Lower bounds from smaller clusters, for d p p π⁻ μ⁻

Five point charges move in continuous three-dimensional space, with H = Σ pᵢ²/2mᵢ + Σᵢ<ⱼ qᵢqⱼ/rᵢⱼ and ħ = 1. Particles 1 to 5 are d, p, p, π⁻, μ⁻, with charges +1, +1, +1, −1, −1 and masses 17.75, 8.88, 8.88, 1.321, 1 in muon masses, so that energies are in muonic hartree. Only Coulomb forces act, and nothing decays. E is the bottom of the spectrum, at zero total momentum, with identical particles symmetric in space. Labels such as 14 name groups of particles. Bound E by splitting H.

Bounds are rounded outwards (lower ones down, upper ones up), with each ν in the sums over pairs rounded down. Gaps, and percentages of them, come from the printed numbers.

If H is split into pieces, E is at least the sum of their ground energies. An attraction −g/r with kinetic energy νk²/2, where the momentum k is conjugate to the separation, has the ground energy −g²/(2ν). An isolated pair has ν = 1/mᵢ + 1/mⱼ:
attracting pairs | g | ν | energy alone
14 | 1 | 1/17.75 + 1/1.321 | −0.6147
15 | 1 | 1/17.75 + 1 | −0.4733
24, 34 | 1 | 1/8.88 + 1/1.321 | −0.5750
25, 35 | 1 | 1/8.88 + 1 | −0.4494

Drop the repulsions (12, 13, 23, 45) and divide each particle's kinetic energy equally among its attractions. Rounded down, the pairs get ν₁₄ = 0.2805; ν₁₅ = 0.3615; ν₂₄ = ν₃₄ = 0.3086; ν₂₅ = ν₃₅ = 0.3896, so E ≥ −½[1/0.2805 + 1/0.3615 + 2 × 1/0.3086 + 2 × 1/0.3896] ≥ −8.9729. Better, particle 1 gives 0.74 to 14 and 0.26 to 15; 2 gives 0.98 to 24 and 0.02 to 25; 3 gives 0.98 to 34 and 0.02 to 35; 4 gives 0.4 to 14, 0.3 to 24 and 0.3 to 34; 5 gives 0.32 to 15, 0.34 to 25 and 0.34 to 35. Then ν₁₄ = 0.3444; ν₁₅ = 0.3346; ν₂₄ = ν₃₄ = 0.3374; ν₂₅ = ν₃₅ = 0.3422, and E ≥ −½[1/0.3444 + 1/0.3346 + 2 × 1/0.3374 + 2 × 1/0.3422] ≥ −8.8323.

At zero total momentum p₁ can be eliminated, and any combination Σcₙpₙ with cⱼ − cᵢ = 1 (and c₁ = 0) is conjugate to the separation of i and j. A semidefinite program picks
k₁₄ = 0.302p₂ + 0.302p₃ + p₄ + 0.201p₅, ν₁₄ = 0.431
k₁₅ = 0.23p₂ + 0.23p₃ + 0.151p₄ + p₅, ν₁₅ = 0.497
k₂₄ = −0.368p₂ + 0.015p₃ + 0.632p₄ − 0.094p₅, ν₂₄ = 0.453
k₂₅ = −0.283p₂ + 0.014p₃ − 0.07p₄ + 0.717p₅, ν₂₅ = 0.515
k₃₄ = 0.015p₂ − 0.368p₃ + 0.632p₄ − 0.094p₅, ν₃₄ = 0.453
k₃₅ = 0.014p₂ − 0.283p₃ − 0.07p₄ + 0.717p₅, ν₃₅ = 0.515
To three decimals, Σνk² is 0.168p₂² + 0.168p₃² + 0.809p₄² + 1.052p₅² + 0.113p₂·p₃ + 0.112p₂·p₄ + 0.112p₂·p₅ + 0.112p₃·p₄ + 0.112p₃·p₅ + 0.112p₄·p₅, and twice the kinetic energy is 0.169p₂² + 0.169p₃² + 0.813p₄² + 1.056p₅² + 0.113p₂·p₃ + 0.113p₂·p₄ + 0.113p₂·p₅ + 0.113p₃·p₄ + 0.113p₃·p₅ + 0.113p₄·p₅. Unrounded, the latter minus the former is positive semidefinite. So E ≥ −½[1/0.431 + 1/0.497 + 2 × 1/0.453 + 2 × 1/0.515] ≥ −6.3154.

A triple can also keep part of a repulsion. Each takes a positive part of the kinetic form, which fixes its three ν (rounded here, with their shares of the isolated values; the rest of each is spent in triples that lack that pair). Its energy is at least inf (hφ)/φ for its Hamiltonian h and any φ > 0 (Barta). Here log φ is a polynomial of 255 terms in compactified distances, and Bernstein expansions verify the infimum. With optimized shares:
145: potential −0.19/r₁₄ − 0.22/r₁₅ + 0.41/r₄₅, with ν₁₄ = 0.1082 (13%), ν₁₅ = 0.1451 (14%), ν₄₅ = 0.0027 (0.15%). Its pair 15 alone would have −0.1668, and the triple is above −0.16726.
245 (and likewise 345): potential −0.16/r₂₄ − 0.18/r₂₅ + 0.295/r₄₅, with ν₂₄ = 0.1052 (12%), ν₂₅ = 0.1331 (12%), ν₄₅ = 0.0016 (0.091%). Its pair 24 alone would have −0.1217, and the triple is above −0.12197.
124 (and likewise 134): potential −0.405/r₁₄ − 0.43/r₂₄ + 0.51/r₁₂, with ν₁₄ = 0.2696 (33%), ν₂₄ = 0.3039 (35%), ν₁₂ = 0.0016 (0.95%). Its pair 14 alone would have −0.3042, and the triple is above −0.30674.
234: potential −0.41/r₂₄ − 0.41/r₃₄ + 0.5/r₂₃, with ν₂₄ = 0.2861 (33%), ν₃₄ = 0.2861 (33%), ν₂₃ = 0.0007 (0.31%). Its pair 24 alone would have −0.2938, and the triple is above −0.29578.
125 (and likewise 135): potential −0.39/r₁₅ − 0.41/r₂₅ + 0.49/r₁₂, with ν₁₅ = 0.3187 (30%), ν₂₅ = 0.3523 (32%), ν₁₂ = 0.0008 (0.47%). Its pair 15 alone would have −0.2386, and the triple is above −0.24223.
235: potential −0.41/r₂₅ − 0.41/r₃₅ + 0.5/r₂₃, with ν₂₅ = 0.3464 (31%), ν₃₅ = 0.3464 (31%), ν₂₃ = 0.0009 (0.40%). Its pair 25 alone would have −0.2426, and the triple is above −0.24484.
So E ≥ −0.16726 − 2 × 0.12197 − 2 × 0.30674 − 0.29578 − 2 × 0.24223 − 0.24484 ≥ −2.0498.

From above, 300 correlated Gaussians give E ≤ −1.2295, in ball arithmetic. Relative to that energy:
pieces | E ≥ | gap | seconds
pairs, equal shares | −8.9729 | 630% | –
pairs, tuned shares | −8.8323 | 618% | –
pairs, mixed momenta | −6.3154 | 414% | 0.05
triples | −2.0498 | 67% | 180
Thus −2.0498 ≤ E ≤ −1.2295, from the row for triples. Triples close 84% of the gap that pairs leave.

The rest is uncertified. The triples' own trial energies add up to −2.0324, so up to about 2.1% of their gap comes from bounding them, and the rest from the splitting. With the repulsions dropped, the best triples would give about −6.02. In the Gaussian state the repulsion is 0.990 (12, 13), 0.442 (23) and 0.525 (45), or 38% of the pairs' gap of 5.0859. Each triple's mean in that state exceeds its bound. The last column is the loss, relative to |E|, of the best splitting without that triple and its copies.
triple | mean | excess, over all copies | loss without it
145 | −0.01755 | 0.14971 | 8.4%
245 (×2) | −0.01956 | 0.20482 | 13%
124 (×2) | −0.23175 | 0.14998 | 52%
234 | −0.20959 | 0.08619 | 22%
125 (×2) | −0.16300 | 0.15846 | 43%
235 | −0.17383 | 0.07101 | 18%

The relaxations' optimal ⟨1/r⟩, beside the Gaussian state's:
pairs | coupling | pairs' optimum | triples' optimum | Gaussians
12, 13 | +1 | dropped | 0.17 | 0.495
14 | −1 | 2.32 | 0.88 | 0.877
15 | −1 | 2.01 | 0.75 | 0.722
23 | +1 | dropped | 0.11 | 0.442
24, 34 | −1 | 2.21 | 0.78 | 0.739
25, 35 | −1 | 1.94 | 0.66 | 0.670
45 | +1 | dropped | under 0.004 | 0.525